Freezing one spin at a time: a lower bound for a C₁₆H₁₂ dication with three hexagons in the Hubbard model

The neutral parent is C₁₆H₁₂, with the SMILES C=CC=C1C=CC2=CC=CC3=CC=CC1=C32. Its 16 carbons, numbered in that order, have one π orbital each, and the 18 bonds are 1–2–…–16, 4–15, 7–16 and 11–16. The Hamiltonian is H = −t Σ hᵢⱼ + U Σ nᵢ↑nᵢ↓, where hᵢⱼ = Σσ (c†ᵢσ cⱼσ + h.c.) hops along a bond. Here t = 1 and U = 2, so energies are in units of t.

We bound E₀, the lowest energy of this finite lattice model with 14 π electrons, from below using only 16×16 matrices.

Bounds are rounded outwards (lower ones down, upper ones up), unless marked “about”. Gaps and percentages come from the printed numbers.

The Hückel levels are ±2.4835, ±1.9225, ±1.7321, ±1.4398, ±1 (three times) and ±0.2520, so 14 free electrons close a shell below a gap of 0.7480. Minimizing the one-body part and the interaction separately gives about −21.16. From above, the best determinant found gives −14.948 and a matrix-product state of bond dimension 200 gives E₀ ≤ −15.876, a correlation energy of 0.928.

Every multiplet has a state with seven electrons of each spin. Write H = H↑ + H↓, where H↑ has the up spins' one-body terms and half of the interaction. The down electrons don't move in H↑ (a Falicov–Kimball model), so its minimum is found by freezing them on seven atoms, raising those by 1, and filling the lowest seven levels. H↓ has the same minimum. There are 11,440 patterns, and all were bounded in interval arithmetic in 1.5 s. These are the lowest eight and the highest two. A bond is cut if just one of its ends holds a frozen electron.

frozen on | equivalent patterns | bonds cut | moving electrons there | energy ≥
{1, 3, 6, 8, 10, 12, 14} | 1 | 13 | 1.72 | −8.4052
{1, 3, 5, 8, 10, 12, 14} | 1 | 13 | 1.76 | −8.3727
{1, 3, 4, 6, 8, 10, 12} | 1 | 12 | 1.76 | −8.3679
{1, 3, 4, 8, 10, 12, 14} | 1 | 12 | 1.76 | −8.3679
{1, 3, 4, 6, 8, 10, 14} | 1 | 12 | 1.76 | −8.3653
{1, 3, 4, 6, 10, 12, 14} | 1 | 12 | 1.76 | −8.3653
{1, 3, 4, 6, 8, 12, 14} | 1 | 12 | 1.76 | −8.3644
{1, 3, 6, 8, 10, 12, 16} | 1 | 14 | 1.76 | −8.3574
{2, 7, 9, 11, 13, 15, 16} | 1 | 12 | 2.52 | −7.6187
{4, 7, 9, 11, 13, 15, 16} | 1 | 11 | 2.55 | −7.6136

With {1, 3, 6, 8, 10, 12, 14} frozen, the filled levels are −2.298, −1.642, −1.303, −1.033, −0.822, −0.689 and −0.618, and the next is 0.445. Before rounding, the filled levels add up to the table's first energy, so E₀ ≥ 2×(−8.4052) = −16.8104. That closes 82% of the distance from −21.16 to the upper bound and leaves 101% of the correlation energy.

Nothing yet makes the frozen and the moving electrons share one density, as the two spins do at Sᶻ = 0 in any multiplet. Adding Σ wᵢ(nᵢ↑ − nᵢ↓) to H↑ and subtracting it from H↓ leaves H unchanged, and keeps the halves mirror images. A moving electron now pays wᵢ and a frozen one −wᵢ. The table gives densities per spin and atom for the pattern above, each rounded on its own, and tuned values of w, with w₁ = 0.

atom | frozen | moving | trial state | w
1 | 1 | 0.17 | 0.37 | 0
2 | 0 | 0.65 | 0.44 | 0.13
3 | 1 | 0.21 | 0.35 | 0.04
4 | 0 | 0.48 | 0.44 | 0.12
5 | 0 | 0.55 | 0.44 | 0.11
6 | 1 | 0.27 | 0.43 | 0.1
7 | 0 | 0.59 | 0.46 | 0.13
8 | 1 | 0.27 | 0.43 | 0.09
9 | 0 | 0.66 | 0.47 | 0.15
10 | 1 | 0.27 | 0.42 | 0.08
11 | 0 | 0.62 | 0.48 | 0.15
12 | 1 | 0.27 | 0.43 | 0.09
13 | 0 | 0.66 | 0.47 | 0.15
14 | 1 | 0.27 | 0.44 | 0.1
15 | 0 | 0.56 | 0.46 | 0.16
16 | 0 | 0.49 | 0.49 | 0.19

lowest patterns now | bonds cut | filled levels' sum ≥ | Σw over the pattern | energy ≥
{3, 5, 7, 8, 10, 13, 15} | 14 | −7.3355 | 0.76 | −8.0955
{2, 5, 7, 8, 10, 13, 15} | 14 | −7.2453 | 0.85 | −8.0953
{2, 5, 7, 9, 10, 14, 16} | 12 | −7.2048 | 0.89 | −8.0948
{2, 3, 5, 8, 10, 13, 15} | 13 | −7.3346 | 0.76 | −8.0946
{1, 3, 4, 6, 8, 14, 16} | 13 | −7.4535 | 0.64 | −8.0935
{2, 5, 7, 9, 10, 13, 15} | 14 | −7.1831 | 0.91 | −8.0931

So E₀ ≥ 2×(−8.0955) = −16.1910, and the gap shrinks by 66%, to 34% of the correlation energy. For other U and electron numbers N the same steps give:

U | N | a lowest pattern at w = 0 | bonds cut | E₀ ≥ | with tuned w | E₀ ≤ (determinant)
−4 | 14 | {2, 5, 7, 9, 11, 13, 15} | 17 | −39.399 | −38.919 | −35.983
0.5 | 14 | {1, 3, 6, 8, 10, 12, 14} | 13 | −19.887 | −19.698 | −19.597
4 | 14 | {1, 3, 6, 8, 10, 12, 14} | 13 | −14.046 | −13.307 | −9.904
8 | 14 | {1, 2, 6, 8, 10, 12, 14} | 11 | −11.117 | −10.499 | −6.478
16 | 14 | {1, 2, 6, 8, 10, 12, 14} | 11 | −9.166 | −8.623 | −4.974
2 | 12 | {1, 3, 5, 6, 12, 15} | 10 | −16.561 | −16.253 | −14.827
2 | 16 | {1, 3, 5, 7, 9, 11, 13, 15} | 18 | −15.522 | −15.522 | −13.741